A two-electron ZnO quantum dot in a magnetic field

Two electrons move in a continuous plane with ħω₀ = 5 meV of parabolic confinement and a perpendicular field of 20 T. ZnO is modelled by one band with m* = 0.3, dielectric constant 8.5 and |g*| = 2, taking 1 hartree = 27211.4 meV and μ_B = 0.057884 meV/T as exact. Is the ground state a singlet or a triplet?

Bounds on ε, on energies and on the fields at which levels change order are rounded outwards (lower ones down, upper ones up). Percentages come from the printed bounds.

In meV, ½ħω_c = 0.057884 × 20/0.3 = 3.858933, ħω = √(5² + 3.858933²) = 6.315961, and the effective hartree is 27211.4 × 0.3/8.5² = 112.9885. So the relative motion is p² + r²/4 + λ/r with λ = √(112.9885/6.315961) = 4.229582. If λ/r raises its lowest level of angular momentum m by ε, the energy is 6.315961(2 + m + ε) − 3.858933m, less 2 × 0.057884 × 20 = 2.31536 for the triplets of odd m. Only m ≥ 0 can win.

In the free state, Bazley gives ε ≥ min(λ/⟨r⟩, 2), and first order ε ≤ λ⟨r⟩/(2m + 1). The tangent 1/r ≥ 3/2a − r²/2a³ leaves an oscillator.
m | ⟨r⟩ | Bazley | a | tangent | first order
0 | √(π/2) | 2.000 | 2.2 | 2.8838 + 1(√0.2056 − 1), so 2.337 | 5.301
1 | (3/2)√(π/2) | 2.000 | 2.5 | 2.5377 + 2(√0.4586 − 1), so 1.892 | 2.651
2 | (15/8)√(π/2) | 1.799 | 2.8 | 2.2658 + 3(√0.6147 − 1), so 1.617 | 1.988
3 | (35/16)√(π/2) | 1.542 | 3.1 | 2.0466 + 4(√0.7160 − 1), so 1.431 | 1.657

Now let f be that state times n powers of r. Rayleigh–Ritz gives upper bounds, and the inner projection λ/r ≥ λ|g⟩⟨g|r|g⟩⁻¹⟨g|, on the functions g = (free Hamiltonian − energy)f, gives lower ones.
m | at λ = 0 | simple bounds | n = 8
0 | 12.632 | [27.392, 46.113] | [31.34097, 31.34098]
1 | 12.774 | [25.405, 29.518] | [26.82041, 26.82042]
2 | 17.546 | [28.908, 30.103] | [29.03361, 29.03362]
3 | 17.688 | [27.426, 28.154] | [27.58737, 27.58738]
The tangent at a = 3.4 puts m = 4 above 28.326 even with the Zeeman term, and rises by about 1.7 for each further m. So the ground state is the m = 1 triplet, with the m = 2 singlet 2.21319 to 2.21321 meV higher. Of the listed m, the simple bounds would leave m = 0, 1 and 3 open.

The first five m have these energies at other fields, where a higher m may lie lower.
B (T) | ħω | λ | m = 0 | m = 1 | m = 2 | m = 3 | m = 4
0 | √(25 + 0²) = 5.000 | 4.754 | [26.080, 26.081] | [27.290, 27.291] | [30.123, 30.124] | [33.753, 33.754] | [37.802, 37.803]
5 | √(25 + 0.96473²) = 5.0922 | 4.710 | [26.456, 26.457] | [26.152, 26.153] | [28.663, 28.664] | [30.825, 30.826] | [34.571, 34.572]
10 | √(25 + 1.929²) = 5.359 | 4.592 | [27.539, 27.540] | [25.780, 25.781] | [28.090, 28.091] | [28.930, 28.931] | [32.528, 32.529]
30 | √(25 + 5.788²) = 7.649 | 3.843 | [36.470, 36.471] | [29.344, 29.345] | [31.752, 31.753] | [28.352, 28.353] | [32.466, 32.467]
40 | √(25 + 7.718²) = 9.196 | 3.505 | [42.230, 42.231] | [32.611, 32.612] | [35.401, 35.402] | [30.247, 30.248] | [35.001, 35.002]
60 | √(25 + 11.58²) = 12.61 | 2.993 | [54.407, 54.408] | [40.032, 40.033] | [43.910, 43.911] | [35.579, 35.580] | [41.938, 41.939]

These selected pairs of levels provably change order:
m | n | between (T) | width/upper end | time
0 and 1 | 2 | not resolved | – | –
0 and 1 | 3 | 3.86 and 4.06 | 4.9% | 0.30 s
0 and 1 | 4 | 3.97928 and 3.97946 | 0.0045% | 0.23 s
0 and 1 | 6 | 3.97934 and 3.97935 | 0.00025% | 0.19 s
1 and 3 | 8 | 24.02238 and 24.02239 | 4.2×10⁻⁵% | 0.25 s